The spin of five strongly repelling electrons on a seven-site cluster with nine bonds

The seven sites have one orbital each, and the nine bonds are 1–2–…–7, 1–4, 1–7 and 3–7. The Hamiltonian is H = −t Σ hᵢⱼ + U Σ nᵢ↑nᵢ↓, where hᵢⱼ = Σσ (c†ᵢσ cⱼσ + h.c.) hops along a bond. Here t = −1, so energies are in units of |t|.

This finite Hubbard model holds five electrons, and E(S) is its lowest energy with total spin S. Which spin does the ground state have at large U, and from which U on can that be proved?

Each U that suffices for the proof is rounded up, as are bounds marked ≤. Ratios come from the printed numbers.

The one-electron levels are −2.548948, −1.618034, −0.258819, 0, 0.618034, 1.133711 and 2.674056. The fully polarized state fills the lowest five, for an energy of −3.8078 at any U. Let T be the hopping, P project on states with no doubly occupied site, and Q = 1 − P. At U = ∞ only PTP is left.

S | multiplets in P | in Q | lowest of T | lowest of PTP
1/2 | 105 | 385 | −8.5928 | −4.0048
3/2 | 84 | 140 | −6.9747 | −4.0867
5/2 | 21 | 0 | −3.8078 | −3.8078

The quartet wins at U = ∞, and since that state feels no repulsion, its energy E* ≈ −4.0867 is an upper bound at every U. For another spin, let γ be the height of PTP above E*, and κ the depth of T below E*, so that Q(H − E*)Q ≥ U − κ. With B = QTP, the Schur complement shows that this spin lies above E* once U > κ + ‖B(PTP − E*)⁻¹B†‖, and more crudely once U > κ + ‖B‖²/γ. For S = 1/2 the crude value is about 4.5061 + 19.20/0.0819. Keeping all of QHQ gives the exact U at which the spin passes E*. Each value is rounded up and verified (0.2 s in all), and covers every larger U. S = 5/2 has no states in Q, and stays above E*.

S | κ | γ | ‖B‖² | U that suffices: crude | with the resolvent | with all of QHQ
1/2 | 4.5061 | 0.0819 | 19.20 | 239 | 155 | 149

So the ground state is a quartet for every U ≥ 149. The crude test asks for 1.60 times that, and the resolvent for 1.04 times. The quartet's own energy is lower at finite U, and an upper bound found at one U holds for all smaller U. Using it in place of E* extends the proof a step at a time.

from U | E(3/2) ≤ | first other spin to reach it | proved down to U
149 | −4.1187 | 1/2 | 108
108 | −4.1309 | 1/2 | 96.8
96.8 | −4.1360 | 1/2 | 93.1

Together these prove S = 3/2 for all U ≥ 93.1, and one more step would gain under 3%. Uncertified values of E(S) − E*, for the spins that depend on U, are:

U | S = 1/2 | S = 3/2
5 | −1.937 | −0.983
10 | −1.081 | −0.448
20 | −0.524 | −0.235
50 | −0.162 | −0.095
100 | −0.040 | −0.048
200 | 0.021 | −0.024
500 | 0.058 | −0.010

Other electron numbers N < 7 go the same way.

N | E* | other S | κ | γ | ‖B‖² | U with the resolvent | with all of QHQ
2 | −4.1670 (S = 1) | 0 | 0.9309 | 0.1180 | 10.98 | 39.2 | 34.1
3 | −5.3558 (S = 1/2) | 3/2 | −0.9300 | 0.9300 | 0.00 | 0 | 0
4 | −5.1091 (S = 0) | 1 | 1.8656 | 0.1396 | 13.25 | 50.5 | 46
4 | the same | 2 | −0.6833 | 0.6833 | 0.00 | 0 | 0
6 | −2.6741 (S = 3) | 0 | 6.1775 | 0.2316 | 22.16 | 60.9 | 54.2
6 | the same | 1 | 5.9187 | 0.0609 | 18.87 | 137 | 131
6 | the same | 2 | 3.6826 | 0.0380 | 12.54 | 78.9 | 74.7